Delsarte–Yudin bounds for 256 particles on the sphere S¹⁵ with the long-range repulsion −r

N = 256 classical particles lie on the unit sphere in ℝ¹⁶, and r is the chord between two. The energy E sums −r over all 32640 pairs, and E₀ is its minimum.

Bounds are rounded outwards (lower ones down, upper ones up). Gaps come from the printed bounds.

With t = x·y = 1 − r²/2, a pair has f(t) = −(2 − 2t)^(1/2). The zonal polynomials of S¹⁵ are P₁ = t, P₂ = (16t² − 1)/15, P₃ = (6t³ − t)/5, P₄ = (120t⁴ − 36t² + 1)/85, P₅ = (88t⁵ − 40t³ + 3t)/51, … By the addition theorem, each structure factor S_k = 1 + (1/128) Σ_pairs P_k(t) is a sum of squares. For h = Σ c_k P_k,
E = 32768 c₀ − 128 h(1) + Σ_pairs (f − h) + 128 Σ_(k≥1) c_k S_k,
so E₀ ≥ 32768 c₀ − 128 h(1) if h ≤ f and c₁, c₂, … ≥ 0.

Where should h touch f? The uniform moments are ⟨t^j⟩ = 0, 1/16, 0, 1/96, 0, … If S₁ to S_m vanished, a particle's 255 partners would have Σ t^j = 256⟨t^j⟩ − 1 = −1, 15, −1, 5/3, −1, … up to j = m. Rule m, the Gauss or Radau quadrature for these sums, puts w partners at each root t of a polynomial. As f's derivatives are nonnegative, its Hermite interpolant there is an h ≤ f. Each has c_k ≥ 0, and proves E₀ ≥ 128 Σ w f. The last column is the rule's own 1 + Σ w P_(m+1)(t), which no real configuration can make negative. All entries are calculated from the unrounded t and w.
m | polynomial | t (w) | f(t) | lower bound | S_(m+1)
1 | 255t + 1 | −0.004 (255) | −1.417 | −46251 | −16
2 | (t + 1)(127t − 7) | −1 (14.27), 0.055 (240.73) | −2.000, −1.375 | −46012 | −16
3 | 239t² + 15t − 14 | −0.275 (113.15), 0.213 (141.85) | −1.597, −1.255 | −45916.06 | −1.0
4 | (t + 1)(126t² + t − 7) | −1 (0.88), −0.240 (125.17), 0.232 (128.95) | −2.000, −1.575, −1.240 | −45912.98 | 0.18
At m = 5, 78t³ + 90t² − 3t − 5 has a root outside (−1, 1). Rule 4 has S₆ = 2.7, S₇ = 0.091, S₈ = 1.6, S₉ = 0.13, S₁₀ = 2.0, and nothing negative up to k = 18, so by duality those degrees add nothing.

For an explicit h of degree 4, round the nodes to −1, −0.2, −0.2, 0.2, 0.2 (doubled where h is tangent). Calculated unrounded and shown to 6 decimals, f's divided differences are
order 0: −2, −1.549193, −1.549193, −1.264911, −1.264911
order 1: 0.563508, 0.645497, 0.710706, 0.790569
order 2: 0.102486, 0.163021, 0.199659
order 3: 0.050446, 0.091595
order 4: 0.034291
h = −2 + 0.563508(t + 1) + 0.102486(t + 1)(t + 0.2) + 0.050446(t + 1)(t + 0.2)² + 0.034291(t + 1)(t + 0.2)²(t − 0.2)
= −1.414251 + 0.707042t + 0.178597t² + 0.091595t³ + 0.034291t⁴
= −1.402731 + 0.722308 P₁ + 0.177079 P₂ + 0.07633 P₃ + 0.02429 P₄.
Here f − h = (t + 1)(t + 0.2)²(t − 0.2)² f⁽⁵⁾(ξ)/120 ≥ 0, h(1) = −0.4027 and E₀ ≥ −45913.2.

The best of 23 numerical descents has, numerically, 256 inequivalent sites, with t from −0.978 to 0.428. Its verified energy gives −45912.98 ≤ E₀ ≤ −45911.10. Random positions average −45777.4, so the correlation energy (the amount that the upper bound saves) is 133.7. Relative to the correlation energy, the gap is 254% at degree 1, 75% at 2, 3.7% at 3 and 1.4% at 4.

Of the remaining gap of 1.88, Σ (f − h) supplies 91.7% (all shares are uncertified, and from unrounded values). Here the trial's pairs are assigned to the relaxed optimum's nearest shell in t:
r | partners, relaxed | partners, trial | share of gap
1.240 | 129 | 130.43 | 49.6%
1.575 | 125 | 124.13 | 39.7%
2.000 | 0.88 | 0.44 | 2.4%
The S_k supply 8.3%. Forbidding P_k at degree 4 adds the last column to the relative gap. A 0 means zero within the solvers' tolerance.
k | c_k | relaxed S_k | trial S_k | share of gap | loss
1 | 0.722 | 0 | 5.1×10⁻¹¹ | under 0.1% | 6700%
2 | 0.178 | 0 | 2.1×10⁻⁵ | under 0.1% | 252%
3 | 0.0771 | 0 | 0.00072 | 0.4% | 74%
4 | 0.0244 | 0 | 0.047 | 7.9% | 2.3%

No slack term can exceed the gap, so a ground state has S₁ ≤ 1.88/(128c₁) ≤ 0.021, or |Σx| ≤ 2.4.